The transverse-field Ising model on a ring of 15, at Γ = 0.5

With Pauli matrices on 15 sites, H = C − Γ Σ Xᵢ and C = Σ J ZᵢZⱼ over 15 bonds:
J = −1 on 1–2, 1–15, 2–3, 3–4, 4–5, 5–6, 6–7, 7–8, 8–9, 9–10, 10–11, 11–12, 12–13, 13–14, 14–15
Bound the lowest energy E₀.

Bounds are rounded outwards (lower ones down, upper ones up), and the values g(b) are rounded down before they are summed. Errors come from the printed bounds.

C is least, −15, in 2 configurations, such as all up. So −15 − 15×0.5 = −22.5 ≤ E₀ ≤ −15. Give each site half of its bonds' energy, of size at most ½Σ|J|. Xᵢ anticommutes with that, so E₀ ≥ −15×√(0.5² + 1²) ≥ −16.771.

No off-diagonal element is positive, so E₀ ≥ min Hψ/ψ over configurations, for any ψ > 0 (Barta). Take ψ = r^(C/2) with r = 0.48. If flipping site i raises C by 2bᵢ, then Hψ/ψ = Σ g(bᵢ) with g(b) = −b/2 − 0.5×0.48ᵇ, which is at least −1.116 at b = 2, −0.5 at 0, −1.171 at −2. The worst configuration at each value of C:
C | configurations | down spins of the worst | Hψ/ψ
−15 | 2 | {} | 15g(2) ≥ −16.74
−11 | 210 | {1} | 12g(2) + 2g(0) + g(−2) ≥ −15.563
−7 | 2730 | {1,3} | 10g(2) + 2g(0) + 3g(−2) ≥ −15.673
−3 | 10,010 | {1,3,5} | 8g(2) + 2g(0) + 5g(−2) ≥ −15.783
1 | 12,870 | {1,3,5,7} | 6g(2) + 2g(0) + 7g(−2) ≥ −15.893
5 | 6006 | {1,3,5,7,9} | 4g(2) + 2g(0) + 9g(−2) ≥ −16.003
9 | 910 | {1,3,5,7,9,11} | 2g(2) + 2g(0) + 11g(−2) ≥ −16.113
13 | 30 | {1,3,5,7,9,11,13} | 2g(0) + 13g(−2) ≥ −16.223
So Barta's bound is E₀ ≥ −16.74.

The eigenvector certifies −15.95318 ≤ E₀ ≤ −15.95317. It has mean X ≈ 0.26, and weight ≈ 0.78 on the 2 minima of C. Optimized Barta and Rayleigh bounds, with sizes counted after symmetry, and errors from that upper end relative to the 0.95317 that it gains below −15:
  log ψ ∝ C (1 parameter): −16.699 (78%) and −15.256 (73%)
  + ZᵢZⱼ at distance 2 (2 parameters): −16.161 (22%) and −15.742 (22%)
  + all ZᵢZⱼ (7 parameters): −16.007 (5.6%) and −15.933 (2.1%)
Minimizing ⟨H⟩ subject only to ⟨O†O⟩ ≥ 0 needs no enumeration. It gives −16.165 (22%; 22 moments) with O spanned by 1 and single Paulis, −16.165 (22%; 35 moments) with bond ZZ too and −15.965 (1.2%; 157 moments, 0.4 s) with all bond strings.

The two simple lower bounds at other fields, each retuned:
Γ | anticommutation ≥ | r | Barta ≥ | E₀ ≤
0.25 | −15.47 | 0.342 | −15.44 | −15.23
1 | −21.22 | 0.637 | −21.09 | −19.13
3 | −47.44 | 0.8474 | −47.32 | −46.25
10 | −150.75 | 0.9511 | −150.72 | −150.37